A particle in a polyomino of 15 squares with two partitions

· · A B · ·
C D E F G H
I J K L M N
· O · · · ·

A to O are unit squares. Walls of zero thickness stand between B and F and between F and L. Bound the lowest eigenvalue λ of the continuum −∇² in the lettered region, with ψ = 0 on its walls. Where is the coarse lower bound's slack?

Bounds are rounded outwards (lower ones down, upper ones up). Gaps come from the printed bounds.

Enlarging the region lowers λ, so the enclosing 6×4 box gives λ ≥ π²(1/36 + 1/16) ≥ 0.8910. Rounding it into a disc of the same area 15 also lowers it (Faber–Krahn), so λ ≥ 2.4048²π/15 ≥ 1.211. Along a wall-to-wall chord of length ℓ, the kinetic energy is at least π²/ℓ² per unit probability. Summed over the axis-parallel chords through a point, 1/ℓ² is 1/36 + 1/9 = 5/36 in D, E, J and K; 1/36 + 1/4 = 5/18 in C, G, H, I, M and N; 1/9 + 1/4 = 13/36 in A; 1/36 + 1 = 37/36 in F and L; 1/9 + 1 = 10/9 in O; 1/4 + 1 = 5/4 in B. So λ ≥ 5π²/36 ≥ 1.370.

The inscribed 3×2 rectangle CDEIJK gives λ ≤ 13π²/36 ≤ 3.565. A better trial state mixes the normalized ground states of four rectangles, each extended by zero: u₁ on CDEIJK (3×2, level 3.565), u₂ on IJKLMN (6×1, level 10.15), u₃ on AEK (1×3, level 10.97) and u₄ on DJO (1×3, level 10.97). Where they overlap, (∫uᵢuⱼ, ∫∇uᵢ·∇uⱼ) is (0.360, 0.988) for u₁u₂; (0.290, 0.637) for u₁u₃; (0.580, 1.28) for u₁u₄; (0.178, 0.245) for u₂u₃; (0.261, 0.359) for u₂u₄. These are rounded to the safe side, and ψ = 20u₁ + u₂ + u₃ + 2u₄ has ∫ψ² ≥ 479.8 and ∫|∇ψ|² ≤ 1660.326, so λ ≤ 3.461.

Hersch's method gives each shared edge its own number p, and adds p∫ψ² over that edge to the energy on one side and −p∫ψ² on the other, which changes nothing in total. Each square then separates into intervals with these Robin coefficients at their ends (∞ at walls), and λ is at least the lowest square's level. The table gives each interval's two coefficients and its ground state, with rounded constants and coordinates measured within the square, and adds up the exact levels, each rounded down.

square | x ends: ground state | y ends: ground state | level ≥
A | (∞, 2.7): sin(2.41x) | (−1.8, ∞): sinh(1.68(1−y)) | 5.819 − 2.819 = 3.000
B | (−2.7, ∞): sinh(2.67(1−x)) | (∞, ∞): sin(πy) | −7.153 + 9.869 = 2.716
C | (∞, −0.7): sin(0.921x) | (−0.2, ∞): sin(1.43(1−y)) | 0.847 + 2.050 = 2.897
D | (0.7, −0.2): cos(0.555x − 0.90) | (0, ∞): cos(πy/2) | 0.307 + 2.467 = 2.774
E | (0.2, 2.6): sin(1.27(1−x) + 0.45) | (0, 1.8): cos(1.04y) | 1.617 + 1.091 = 2.708
F | (−2.6, 0.5): cosh(2.62(1−x) + 0.19) | (∞, ∞): sin(πy) | −6.859 + 9.869 = 3.010
G | (−0.5, 0.9): sinh(0.210(1−x) + 0.24) | (0.2, ∞): sin(1.69(1−y)) | −0.045 + 2.851 = 2.806
H | (−0.9, ∞): sin(0.542(1−x)) | (0, ∞): cos(πy/2) | 0.294 + 2.467 = 2.761
I | (∞, −1): x | (∞, 0.2): sin(1.69y) | 2.851
J | (1, 0.6): cos(1.18x − 0.70) | (2.7, 0): cos(1.16(1−y)) | 1.383 + 1.354 = 2.737
K | (−0.6, 2.6): sin(0.512(1−x) + 0.19) | (∞, 0): sin(πy/2) | 0.262 + 2.467 = 2.729
L | (−2.6, 0): cosh(2.63(1−x)) | (∞, ∞): sin(πy) | −6.903 + 9.869 = 2.966
M | (0, 0.9): cos(0.827x) | (∞, −0.2): sin(1.43y) | 0.684 + 2.050 = 2.734
N | (−0.9, ∞): sin(0.542(1−x)) | (∞, 0): sin(πy/2) | 0.294 + 2.467 = 2.761
O | (∞, ∞): sin(πx) | (∞, −2.7): sinh(2.67y) | 9.869 − 7.153 = 2.716

Hence λ ≥ 2.708, set by E. Subdividing tightens this. Each row below uses the optimal p on its grid for the lower bound, and Rayleigh–Ritz with piecewise biquadratic functions for the upper one. Graded parts grow as 1:3:5:… from both ends.

parts per side | numbers p | functions | lower | upper | gap/upper | time
1 | 18 | 36 | 2.763 | 3.112 | 11% | 9 ms
2 equal | 96 | 192 | 2.837 | 3.065 | 7.4% | 30 ms
4 equal | 432 | 864 | 2.923 | 3.041 | 3.9% | 50 ms
8 equal | 1824 | 3648 | 2.972 | 3.031 | 1.9% | 0.2 s
8 graded | 1824 | 3648 | 2.998 | 3.024 | 0.86% | 0.2 s
16 graded | 7488 | 14976 | 3.0139 | 3.0216 | 0.25% | 1.2 s

The certificate's 2.708 closes 81% of the gap between the chords' 1.370 and the upper bound 3.0216.

With undivided squares, the best p makes all 15 levels equal, and their Lagrange multipliers act as probabilities. On the best trial state the 15 inequalities have a total slack of 3.0216 − 2.763 ≈ 0.26. The shares, uncertified, are:

square | multiplier | trial probability | slack
J | 29.1% | 30.6% | 28.2%
D | 21.4% | 24.4% | 5.9%
E | 20.3% | 16.3% | 35.8%
K | 13.7% | 13.3% | 11.4%
I | 5.9% | 7.0% | 2.5%
C | 4.8% | 6.1% | 0.2%
O | 1.3% | 0.8% | 2.8%
A | 1.7% | 0.7% | 5.7%
F | 1.0% | 0.5% | 3.3%
L | 0.5% | 0.3% | 3.2%
B | 0.2% | <0.1% | 0.8%
the other four together | 0.1% | <0.1% | 0.2%